Diffusion coefficient of a generalized exclusion process with up to 3 particles a site

Each site of an infinite chain holds 0 to 3 particles. Strings of adjacent sites change at these rates:
10 ⇌ 01: 4 both ways
11 ⇌ 02: 4 both ways
12 ⇌ 03: 8 forward, 4 back
20 ⇌ 11: 4 both ways
21 ⇌ 12: 1 both ways
22 ⇌ 13: 6 forward, 3 back
30 ⇌ 21: 4 forward, 8 back
31 ⇌ 22: 3 forward, 6 back
32 ⇌ 23: 2 both ways
In equilibrium the sites are independent, and 0, 1, 2, 3 have probabilities 1/5, 1/5, 1/5, 2/5. Particles are conserved, so there is no gap: if nothing else is conserved, hydrodynamics predicts that a wave of small wave number k relaxes at the rate Dk². Bound the Green–Kubo coefficient D.

Bounds are rounded outwards (lower ones down, upper ones up). Percentages come from the printed bounds, and the one after “at least” is rounded down.

The density is 9/5, and the particle number's variance per site is χ = 34/25. By the Varadhan–Spohn formula, Dχ is the infimum of ΣPc(d + δG)². The sum is over the forward moves, of probability P, rate c and particle displacement d, and δG is the change in any weighted count G of local patterns. G = 0 gives Dχ ≤ (1/25)(4) + (1/25)(4) + (1/25)(8) + (1/25)(4) + (1/25) + (1/25)(6) + (2/25)(4) + (2/25)(3) + (2/25)(2) = 9/5, so D ≤ 45/34.

Upper bounds. Let N count a pattern, with * for any site. Scaling one count optimally removes b²/A, where b = ΣPc·d·δG and A = ΣPc·δG². For G = N(12) − N(21), the flux Pc splits by (d, δG) as (1, −1): 416/625, (1, 0): 108/125, (1, 1): 152/625, (1, 2): 17/625. The distinct gains from a pattern of up to 2 sites that contains no 0, alone or less its mirror image:
G | b | A | D ≤
N(12) | −23/125 | 483/625 | 1.292
N(13) | 22/125 | 502/625 | 1.296
N(23) | −12/125 | 352/625 | 1.312
N(12) − N(21) | −46/125 | 636/625 | 1.226
N(13) − N(31) | 44/125 | 628/625 | 1.233
N(23) − N(32) | −24/125 | 616/625 | 1.297
Together, N(12) − N(21), N(13) − N(31) and N(23) − N(32) have A = [[636,−376,392], [−376,628,−360], [392,−360,616]]/625 and b = (−46/125, 44/125, −24/125). The weights −A⁻¹b = (0.301, −0.253, −0.145) remove b·A⁻¹b, and give D ≤ 1.197.

Lower bounds. Take other reversible rates a, of either sign, on the same moves, such that forward minus backward rates in a window equal h(window less its last site) − h(window less its first). Then ΣPa·δG = 0 for every G, and Cauchy–Schwarz gives Dχ ≥ (ΣPad)²/Σ(Pa²/c).
With each rule padded to 2 sites, take a = 3 for 10→01, 10 for 12→03, 7 for 21→12, 4 for 22→13, 5 for 30→21, 2 for 31→22, 5 for 32→23, and otherwise 0. Then h = 3[1] + 5[3], where brackets test a pattern. So Dχ ≥ (48/25)²/(1279/300), and D ≥ 0.6357.

Optimizing over all patterns, or all such rates, within a window:
sites | independent choices of a | D ≥ | D ≤ | seconds
2 | 3 | 0.6359 | 1.197 | <0.01
3 | 3 | 0.6359 | 1.185 | 0.06
4 | 24 | 1.121 | 1.183 | 1
5 | 78 | 1.137 | – | 2

So 1.137 ≤ D ≤ 1.183, a width of 3.9% of the upper bound. The uncorrelated estimate G = 0 is too high by at least 11%. With the same rates at other densities (a on 4 sites, G on 3):
density | bound from G = 0 | D ≥ | D ≤
105/821 | 3.027 | 2.984 | 2.989
21/41 | 1.899 | 1.767 | 1.795
183/67 | 1.476 | 1.352 | 1.365
4545/1549 | 1.776 | 1.741 | 1.744